Temple and Lehmann bounds for a cored logarithmic potential in the s wave

In the continuum in three dimensions, H = −∇² + V(r) (ħ = 1, mass ½), with V(r) = 0.5 ln(1 + r²). Bound the lowest level E with ℓ = 0, using N-term polynomials in r times r e^(−0.6r) or in r² times r e^(−0.125r²) as reduced radial functions. Errors are relative to the kinetic energy.

Bounds are rounded outwards (lower ones down, upper ones up), and Temple's parameter ρ is rounded down. Errors and the gap come from the printed numbers.

Temple's bound, E ≥ ⟨H⟩ − σ²/(ρ − ⟨H⟩) with σ² = ⟨H²⟩ − ⟨H⟩², follows from (H − E)(H − ρ) ≥ 0. It needs a ρ above ⟨H⟩ and no higher than the rest of this sector's spectrum. Interval arithmetic shows V ≥ 2.0932 − 0.00497536/sinh²(0.26r) − 1.811004 sech²(0.26r). That Pöschl–Teller potential, a constant plus α²s(s − 1)/sinh²(αr) − α²b(b + 1) sech²(αr) with α = 0.26, s = 0.92 and b = 4.7, adds −α²(b − s − 2n)² to that constant for n nodes. It therefore has its second level at 2.0932 − (0.26·1.78)² ≈ 1.8790, so take ρ = 1.87. For reference, node counting gives 1.2246087 < E < 1.2246088, with a kinetic energy near 0.380. The tables give the N-term Ritz upper bound, that state's variance and Temple bound, and Lehmann's lower bound. Brackets give errors from the middle of the node count's interval.

For u = r e^(−0.6r), Hu/u = 1.2/r − 0.36 + 0.5 ln(1 + r²). ⟨1/r⟩ = 3/5 = 0.6 and ⟨ln(1 + r²)⟩ ≈ 1.813252, so ⟨H⟩ ≈ 1.266626. The square is 1.44/r² − 0.864/r + 0.1296 + 0.25 ln²(1 + r²) + 1.2 ln(1 + r²)/r − 0.36 ln(1 + r²), so ⟨H²⟩ ≈ 1.03680 − 0.51840 + 0.12960 + 1.02680 + 0.87475 − 0.65277 ≈ 1.89678 and σ² ≈ 0.29244. Temple subtracts 0.29244/0.60337 ≈ 0.4847.
With u normalized and ru added, the matrices of 1, H and H² are S ≈ [[1, 2.5], [2.5, 8.33333]], H ≈ [[1.26663, 3.20279], [3.20279, 12.4601]] and G ≈ [[1.89678, 3.76287], [3.76287, 20.3612]]. From the unrounded entries, Ritz's equation is λ² − 3.36068λ + 2.65175 ≈ 0. Lehmann's bound, the best Temple bound in the span, is the root below ρ of det(G − ρH − λ(H − ρS)), here λ² − 11.6919λ + 12.6163 ≈ 0.
N | Ritz | its σ² | its Temple bound | Lehmann
1 | 1.26663 (11%) | 0.29244 | 0.781 (117%) | 0.781 (117%)
2 | 1.266 (11%) | 0.340 | 0.703 (137%) | 1.202 (5.9%)
3 | 1.238 (3.5%) | 0.0673 | 1.131 (25%) | 1.2193 (1.4%)
4 | 1.2261 (0.39%) | 0.00323 | 1.2210 (0.95%) | 1.2223 (0.61%)
6 | 1.22483 (0.058%) | 0.00760 | 1.213 (3.1%) | 1.2229 (0.45%)
8 | 1.224638 (0.0077%) | 0.000873 | 1.2232 (0.37%) | 1.22440 (0.055%)
At N = 8 (1.6 s), the Ritz state's innermost 1% of probability carries 88% of σ², and its outermost 1% carries 3%. The node count's ρ = 1.923 would take Lehmann's bound to 1.22442 (0.050%).

For u = r e^(−0.125r²), Hu/u = 0.75 − 0.0625r² + 0.5 ln(1 + r²). ⟨r²⟩ = 6 and ⟨ln(1 + r²)⟩ ≈ 1.71883, so ⟨H⟩ ≈ 1.234415. The square is 0.5625 − 0.09375r² + 0.00390625r⁴ + 0.25 ln²(1 + r²) + 0.75 ln(1 + r²) − 0.0625r² ln(1 + r²), so ⟨H²⟩ ≈ 0.56250 − 0.56250 + 0.23438 + 0.85689 + 1.28912 − 0.83777 ≈ 1.54262 and σ² ≈ 0.01884. Temple subtracts 0.01884/0.6356 ≈ 0.02964.
Adding r²u gives S ≈ [[1, 6], [6, 60]], H ≈ [[1.23442, 7.45213], [7.45213, 93.9757]] and G ≈ [[1.54262, 9.45646], [9.45646, 159.573]]. From the unrounded entries, Ritz's equation is λ² − 3.275625λ + 2.519614 ≈ 0. Lehmann's is λ² − 3.644619λ + 2.940859 ≈ 0.
N | Ritz | its σ² | its Temple bound | Lehmann
1 | 1.2345 (2.6%) | 0.0188 | 1.204 (5.4%) | 1.204 (5.4%)
2 | 1.2344 (2.6%) | 0.0185 | 1.205 (5.2%) | 1.205 (5.2%)
3 | 1.2257 (0.29%) | 0.00432 | 1.2189 (1.5%) | 1.2198 (1.3%)
4 | 1.22539 (0.21%) | 0.00320 | 1.2204 (1.1%) | 1.2208 (1.0%)
6 | 1.22475 (0.037%) | 0.000858 | 1.2234 (0.32%) | 1.2234 (0.32%)
8 | 1.224643 (0.0090%) | 0.000298 | 1.22418 (0.11%) | 1.22420 (0.11%)
At N = 8 (1.7 s), the Ritz state's innermost 1% of probability carries 21% of σ², and its outermost 1% carries 10%.

With ρ = 1.87, the tables give at best 1.22440 ≤ E ≤ 1.224638, a gap of 0.063%.